Certifying the spin gap of the anion of 4,4′-bipyridine in the Pariser–Parr–Pople model

The neutral parent is C₁₀H₈N₂, with the SMILES c1cc(-c2ccncc2)ccn1. Its 12 heavy atoms, numbered in that order, have one π orbital each, and the 13 bonds are 1–2–…–9, 10–11–12, 1–12, 3–10 and 4–9. The Hamiltonian is H = −t Σ hᵢⱼ + Σ εᵢnᵢ + U Σ nᵢ↑nᵢ↓ + Σ Vᵢⱼ(nᵢ − 1)(nⱼ − 1), where hᵢⱼ = Σσ (c†ᵢσ cⱼσ + h.c.) hops along a bond. Here t = 2.4 eV and U = 11.26 eV. The site energy εᵢ is −2 eV on nitrogens 7 and 12, and 0 elsewhere. The geometry is idealized as flat, with bonds of 1.4 Å, regular rings and radial bonds from the rings; 2–3–4–5 is trans. The last sum has each pair of atoms once. At r Å apart, Vᵢⱼ is Ohno's form U/√(1 + (Ur/14.4)²) rounded to 0.01 eV, which at the shortest distances gives 7.59 eV at 1.40 Å, 5.25 eV at 2.425 Å and 4.68 eV at 2.80 Å.

For 13 π electrons in this finite lattice model, E(S) is the lowest energy with total spin S. Which spin lies lowest, and by how much?

Bounds are rounded outwards (lower ones down, upper ones up). Gaps and percentages come from the rounded numbers.

The Hückel levels are −5.705, −5.186, −3.994, −2.400 (twice), −2.296, 1.097, 2.400 (twice), 2.504, 4.202 and 5.378 eV, so 13 free electrons leave an open shell, with one in the orbital at 1.097 eV. Atom by atom, the frontier orbital is (0.24, 0.26, −0.35, −0.35, 0.26, 0.24, −0.36, 0.24, 0.26, 0.26, 0.24, −0.36) at 1.097 eV. The table has the first four of the six possible spins.

S | multiplets | free electrons | E(S) ≤ (Lanczos vector)
1/2 | 339,768 | −42.87 | −23.744
3/2 | 283,140 | −38.17 | −19.836
5/2 | 94,380 | −33.37 | −15.897
7/2 | 13,728 | −28.47 | −11.917

The trial states suggest Δ = E(3/2) − E(1/2) ≈ 3.908 eV, but a positive lower bound on Δ needs a lower bound on E(3/2) above −23.744 eV. We minimize ⟨H⟩ over moments for which ⟨A†B⟩ is a positive semidefinite matrix, and verify the dual solution in interval arithmetic. The sector enters as ⟨A†Z⟩ = 0 for Z = Σnᵢ − 13 and the total Sᶻ − S and S⁺, which annihilate a multiplet's top state. Moments are averaged over the four permutations of the atoms that preserve H. Rung 0 draws A and B from 1, cᵢσ, nᵢ, nᵢ↑nᵢ↓, cᵢ↑cᵢ↓ and the spins Sᵢ, and each later rung adds a family, all together with adjoints, spin-rotated images and i ↔ j.

rung | added | moments | seconds | E(1/2) ≥ | E(3/2) ≥ | Δ ≥ | Δ ≤
0 | – | 274 and 274 | 0.6 | −33.320 | −28.955 | −5.211 | 13.484
1 | nᵢ↓cᵢ↑ on the 12 atoms | 390 and 390 | 0.7 | −29.757 | −26.256 | −2.512 | 9.921
2 | c†ᵢσ cⱼσ′ and cᵢσ cⱼσ′ on the 13 bonds | 1070 and 1070 | 7.3 | −25.752 | −22.888 | 0.856 | 5.916
3 | Sᶻᵢcⱼ↑ + S⁻ᵢcⱼ↓ on the 13 bonds | 1476 and 1476 | 12 | −25.476 | −22.383 | 1.361 | 5.640
4 | nᵢcⱼ↑ on the 13 bonds | 2144 and 2144 | 27 | −24.974 | −21.925 | 1.819 | 5.138
5 | c†ⱼ↓cᵢ↑cᵢ↓ on the 13 bonds | 3052 and 3052 | 57 | −24.836 | −21.783 | 1.961 | 5.000

Rung 2 is the first to prove Δ > 0, and the last bracket is 78% as wide as the expected gap. For the other spins, rung 2 without the condition on S⁺ gives E(S) ≥ −18.944 eV for all S ≥ 5/2. So the ground state is a doublet, and these bounds put every other spin at least 1.961 eV higher. The differences of each rung's two lower bounds, 3.501, 2.864, 3.093, 3.049 and 3.053 eV from rung 1 on, are only estimates. At rung 4, a rotation-invariant mixture with only ⟨S²⟩ ≥ 15/4 has 1006 moments and gives E(3/2) ≥ −25.100 eV, a loss of 3.175 eV. Keeping Sᶻ = 3/2 but dropping the condition on S⁺ gives −21.926 eV, a loss of 0.001 eV.

Some uncertified moments at rung 5, beside the symmetry-averaged trial states', are:

moment | S = 1/2, optimum | S = 1/2, trial | S = 3/2, optimum | S = 3/2, trial
⟨Sᶻ₁⟩ | 0.029 | 0.005 | 0.125 | 0.144
⟨Sᶻ₂⟩ | 0.038 | 0.042 | 0.148 | 0.173
⟨Sᶻ₃⟩ | 0.058 | 0.069 | 0.098 | 0.054
⟨Sᶻ₇⟩ | 0.060 | 0.087 | 0.107 | 0.063
⟨h₁₂⟩ | 1.353 | 1.448 | 1.079 | 0.949
⟨h₁,₁₂⟩ | 1.108 | 1.085 | 1.043 | 1.084
⟨h₂₃⟩ | 1.048 | 0.970 | 0.953 | 0.963
⟨h₃₄⟩ | 0.892 | 1.018 | 0.928 | 1.034
electrons per orbital at −2.296 | 1.928 | 1.950 | 1.601 | 1.935
electrons per orbital at 1.097 | 0.823 | 0.995 | 0.887 | 0.993
electrons per orbital at 2.400 | 0.149 | 0.054 | 0.469 | 0.498
electrons per orbital at 2.504 | 0.099 | 0.053 | 0.251 | 0.069
electrons per orbital at 4.202 | 0.017 | 0.038 | 0.032 | 0.076